Moment hierarchy for a compass-type model on the bilayer honeycomb lattice, K = (−1, −1, −1)

Spins 1/2 with Pauli matrices σ = (X, Y, Z) sit on the infinite bilayer honeycomb lattice. Its 2D cell has four sites (A1 to A4), and A4(−1,0) is A4 shifted by (−1,0) cells. Each cell's eight bonds form three symmetry classes:
class 1, K₁ = −1: x-bonds A1–A4, A1–A4(−1,0), A2–A3, A2–A3(−1,0) (in a layer, making chains)
class 2, K₂ = −1: y-bonds A1–A4(0,−1), A2–A3(0,−1) (in a layer, making dimers)
class 3, K₃ = −1: x-bonds A1–A2, A3–A4 (rungs, making dimers)
H = Σ K σᵞᵢσᵞⱼ counts each bond once. Here γ is the bond's own axis. Bound the ground-state energy per site, e.

Bounds and proved ranges are rounded outwards (lower ends down, upper ends up), and a tiny safety margin can shift even round values. Gaps and percentages come from the printed numbers.

Let k₁, k₂, k₃ be the means of ⟨σᵞσᵞ⟩ over each class. Then e = −k₁ − 0.5 k₂ − 0.5 k₃. A site's half of its bonds splits by axis into anticommuting sums, with norms (1.5, 0.5) at A1. Their squares add, so e ≥ −√(1.5² + 0.5²) ≥ −1.5812.

Any state bounds e from above. These repeat a unit along the given cell vectors, perhaps with commuting or disjoint gates on top, so that interval arithmetic can evaluate them on the infinite lattice.
optimized unit | repeated by | e ≤
four unentangled spins | (1,0) (0,1) | −1.5 + 10⁻⁶
four spins with 8 commuting gates exp(−iθSᶻSᶻ), one a bond, in local axes | (1,0) (0,1) | −1.5416
one 16-site cluster | (2,0) (0,2) | −1.5417
one 16-site cluster joined by four 4-site gates | (2,0) (0,2) | −1.5417

The matrix ⟨P†Q⟩ over any list of operators is positive semidefinite in every state. A ground state averaged over symmetries keeps its energy, so entries can be equated under translations and 8 point operations, and many vanish or coincide by spin symmetries and time reversal. Optimizing over the remaining entries, or moments, is a semidefinite program, whose dual certificate is verified in interval arithmetic. The list is centred on A1, with 1 included, and reach is the sum of an operator's sites' distances from the centre, in bonds. For example, with A1, A4, A4(0,−1), A2 as sites 0 to 3, the matrix's real part includes
P \ Q | X₀ | X₁ | X₃ | iZ₀Y₂
X₀ | 1 | k₁ | k₃ | k₂
X₁ | k₁ | 1 | ⟨X₁X₃⟩ | 0
X₃ | k₃ | ⟨X₁X₃⟩ | 1 | 0
iZ₀Y₂ | k₂ | 0 | 0 | 1

rung | operators added (how many) | moments | e ≥ | relative gap to −1.5417 | uncertified k₁, k₂, k₃ | seconds
1 | X, Y, Z to reach 1 (15); H's own bond strings to reach 1 (4) | 5 | −1.5812 | 2.6% | 0.95, 0.32, 0.95 | <0.1
2 | X, Y, Z to reach 8 (582); H's own bond strings to reach 11 (184) | 520 | −1.5812 | 2.6% | 0.95, 0.32, 0.95 | 1
3 | other Pauli strings on bonds to reach 15 (2720) | 592 | −1.5478 | 0.40% | 0.97, 0.19, 0.97 | 2
4 | products of spins two steps apart to reach 4 (486) | 1028 | −1.5448 | 0.20% | 0.97, 0.18, 0.97 | 3
5 | three-spin products to reach 5 (891) | 1363 | −1.5419 | 0.013% | 0.97, 0.17, 0.97 | 5
6 | H's own bond strings to reach 13 (256); products of spins two steps apart to reach 10 (3051); three-spin products to reach 11 (5184) | 3483 | −1.5419 | 0.013% | 0.97, 0.17, 0.97 | 60
Three-spin products live on connected triples.

Starting from rung 5's −1.5419, each group of operators is either dropped or extended by one shell, and the extensions' gains were used to choose rung 6:
operators | e ≥ if dropped | next reach (how many) | moments | e ≥ if extended
X, Y, Z | −1.5420 | not run | – | –
H's own bond strings | −1.5421 | 13 (256) | 1653 | −1.5419
other Pauli strings on bonds | −1.5420 | not run | – | –
products of spins two steps apart | −1.5420 | 6 (1107) | 1557 | −1.5419
three-spin products | −1.5448 | 6 (1701) | 1698 | −1.5419

Rung 5 raises the −1.5812 found by hand to −1.5419, with a separate certificate that isn't printed. So −1.5419 ≤ e ≤ −1.5417. Diagonalizing 16 sites with periods (2,0) (1,−2) gives an uncertified −1.5418. Minimizing and maximizing a mean under rung 5 and e ≤ −1.5417 bounds it too.
symmetry-averaged mean | rung 6, uncertified | best trial state | proved range
k₁ | 0.972 | 0.972 | 0.967 to 0.976
k₂ | 0.168 | 0.167 | 0.157 to 0.180
k₃ | 0.972 | 0.972 | 0.967 to 0.976

At other values of K₂, rung 5 and a state with commuting gates, its repeating unit and angles chosen afresh for each row, give these bounds, beside the rung's uncertified means:
K₂ | e ≥ | e ≤ | relative gap | k₁ | k₂ | k₃
−1.75 | −1.6298 | −1.6276 | 0.14% | 0.91 | 0.30 | 0.91
−1.5 | −1.5949 | −1.5937 | 0.075% | 0.93 | 0.26 | 0.94
−1.25 | −1.5657 | −1.5651 | 0.038% | 0.96 | 0.21 | 0.96
−0.75 | −1.5236 | −1.5234 | 0.013% | 0.98 | 0.13 | 0.98
−0.5 | −1.5105 | −1.5104 | 0.0066% | 0.99 | 0.08 | 0.99
0 | −1.5001 | −1.4999 | 0.013% | 1.00 | 0.00 | 1.00